An angle-dependent inverse-square term in two dimensions

(a) In polar coordinates in two dimensions, let K = −∇² + r² + V(θ)/r² with V = 1 − (1/20) cos 2θ (ħ²/2m = 1). Decide whether K is bounded below, and if so enclose its lowest energy E₀.
(b) As in (a), with V = 1 − (1/5) cos 2θ.
(c) As in (a), with V = 1 − 2 cos 2θ.

Bounds are rounded outwards (lower ones down, upper ones up). Gaps and percentages come from the rounded numbers as printed.

(a) Let Λ be the lowest level of the angular operator H = −d²/dθ² + V. The radial problem has Λ/r², so by Hardy's inequality K is bounded below if Λ > 0, and not if Λ < 0. The ground state of H has no node, so work among states even in θ. With c = cos θ ∈ [−1, 1], V = 21/20 − c²/10.

For real W(θ), integrating ‖ψ′ + Wψ‖² by parts gives H = A†A + U, with A = d/dθ + W and U = V + W′ − W². As A†A ≥ 0, Λ ≥ inf U, and a number lies under U if the difference can be written with no negative term. With W = ac sin θ, U = a²c⁴ + (−a² + 2a − 1/10)c² + 21/20 − a, and inf U is largest near a = 0.0500. For W = (c/20) sin θ,
  W′ = c²/10 − 1/20 and W² = c²/400 − c⁴/400
  U = c⁴/400 − c²/400 + 1
  U − 1599/1600 = c⁴/400 − c²/400 + 1/1600 = (1/400)(c² − 1/2)² ≥ 0
so Λ ≥ 1599/1600 > 0.99937.

Take ψ = 1 + 2c²/75, so that ψ′ = −(4c/75) sin θ. Averaging over the normalized measure, ⟨cⁿ⁺²⟩/⟨cⁿ⟩ = (n + 1)/(n + 2) and odd moments vanish, so ⟨c²⟩ = 1/2, ⟨c⁴⟩ = 3/8 and ⟨c⁶⟩ = 5/16. Then
  norm = ⟨4c⁴/5625 + 4c²/75 + 1⟩ = 1/3750 + 2/75 + 1 = 3851/3750
  kinetic = ⟨−16c⁴/5625 + 16c²/5625⟩ = −2/1875 + 8/5625 = 2/5625
  potential = ⟨−2c⁶/28125 − 43c⁴/9375 − 11c²/250 + 21/20⟩ = −1/45000 − 43/25000 − 11/500 + 21/20 = 57727/56250
and Λ ≤ (2/5625 + 57727/56250)/(3851/3750) = 19249/19255 < 0.99969.

So K is bounded below. Its Friedrichs extension has E₀ = 2(1 + √Λ), which increases with Λ: E₀ ≥ 2(1 + √(1599/1600)) = 2 + √1599/20 > 3.99937 and E₀ ≤ 2(1 + √(19249/19255)) < 3.99969.

So 3.99937 ≤ E₀ ≤ 3.99969, a gap of 0.0080% of E₀ itself. Numerically (uncertified) E₀ ≈ 3.999687. On the same scale the lower bound misses it by 0.0079%, and the upper by under 0.0001%.

(b) With c = cos θ ∈ [−1, 1], V = 6/5 − 2c²/5.

With W = ac sin θ, U = a²c⁴ + (−a² + 2a − 2/5)c² + 6/5 − a, and inf U is largest near a = 0.198. For W = (c/5) sin θ,
  W′ = 2c²/5 − 1/5 and W² = c²/25 − c⁴/25
  U = c⁴/25 − c²/25 + 1
  U − 99/100 = c⁴/25 − c²/25 + 1/100 = (1/25)(c² − 1/2)² ≥ 0
so Λ ≥ 99/100 = 0.99.

Take ψ = 1 + c²/10, so that ψ′ = −(c/5) sin θ. Averaging over the normalized measure, ⟨cⁿ⁺²⟩/⟨cⁿ⟩ = (n + 1)/(n + 2) and odd moments vanish, so ⟨c²⟩ = 1/2, ⟨c⁴⟩ = 3/8 and ⟨c⁶⟩ = 5/16. Then
  norm = ⟨c⁴/100 + c²/5 + 1⟩ = 3/800 + 1/10 + 1 = 883/800
  kinetic = ⟨−c⁴/25 + c²/25⟩ = −3/200 + 1/50 = 1/200
  potential = ⟨−c⁶/250 − 17c⁴/250 − 4c²/25 + 6/5⟩ = −1/800 − 51/2000 − 2/25 + 6/5 = 4373/4000
and Λ ≤ (1/200 + 4373/4000)/(883/800) = 4393/4415 < 0.99502.

So K is bounded below. Its Friedrichs extension has E₀ = 2(1 + √Λ), which increases with Λ: E₀ ≥ 2(1 + √(99/100)) = 2 + 3√11/5 > 3.98997 and E₀ ≤ 2(1 + √(4393/4415)) < 3.99502.

So 3.98997 ≤ E₀ ≤ 3.99502, a gap of 0.13% of E₀ itself. Numerically (uncertified) E₀ ≈ 3.994999. On the same scale the lower bound misses it by 0.13%, and the upper by 0.00053%.

(c) With c = cos θ ∈ [−1, 1], V = 3 − 4c².

With W = (bc³ + ac) sin θ, U = b²c⁸ + (2ab − b²)c⁶ + (a² − 2ab + 4b)c⁴ + (−a² + 2a − 3b − 4)c² + 3 − a, and inf U is largest near a = 2.06 and b = −0.563. For W = (2c − c³/2) sin θ,
  W′ = −2c⁴ + 11c²/2 − 2 and W² = −c⁸/4 + 9c⁶/4 − 6c⁴ + 4c²
  U = c⁸/4 − 9c⁶/4 + 4c⁴ − 5c²/2 + 1
  U − 19/40 = c⁸/4 − 9c⁶/4 + 4c⁴ − 5c²/2 + 21/40 = (c² − 1/2)²[(1 − c²)(7/4 − c²/4) + 1/12] + (5/48)(c² − 4/5)² ≥ 0
so Λ ≥ 19/40 = 0.475.

Take ψ = 1 + 3c²/2, so that ψ′ = −3c sin θ. Averaging over the normalized measure, ⟨cⁿ⁺²⟩/⟨cⁿ⟩ = (n + 1)/(n + 2) and odd moments vanish, so ⟨c²⟩ = 1/2, ⟨c⁴⟩ = 3/8 and ⟨c⁶⟩ = 5/16. Then
  norm = ⟨9c⁴/4 + 3c² + 1⟩ = 27/32 + 3/2 + 1 = 107/32
  kinetic = ⟨−9c⁴ + 9c²⟩ = −27/8 + 9/2 = 9/8
  potential = ⟨−9c⁶ − 21c⁴/4 + 5c² + 3⟩ = −45/16 − 63/32 + 5/2 + 3 = 23/32
and Λ ≤ (9/8 + 23/32)/(107/32) = 59/107 < 0.552.

So K is bounded below. Its Friedrichs extension has E₀ = 2(1 + √Λ), which increases with Λ: E₀ ≥ 2(1 + √(19/40)) = 2 + √190/10 > 3.378 and E₀ ≤ 2(1 + √(59/107)) = 2 + 2√6313/107 < 3.486.

So 3.378 ≤ E₀ ≤ 3.486, a gap of 3.1% of E₀ itself. Numerically (uncertified) E₀ ≈ 3.4763. On the same scale the lower bound misses it by 2.8%, and the upper by 0.28%.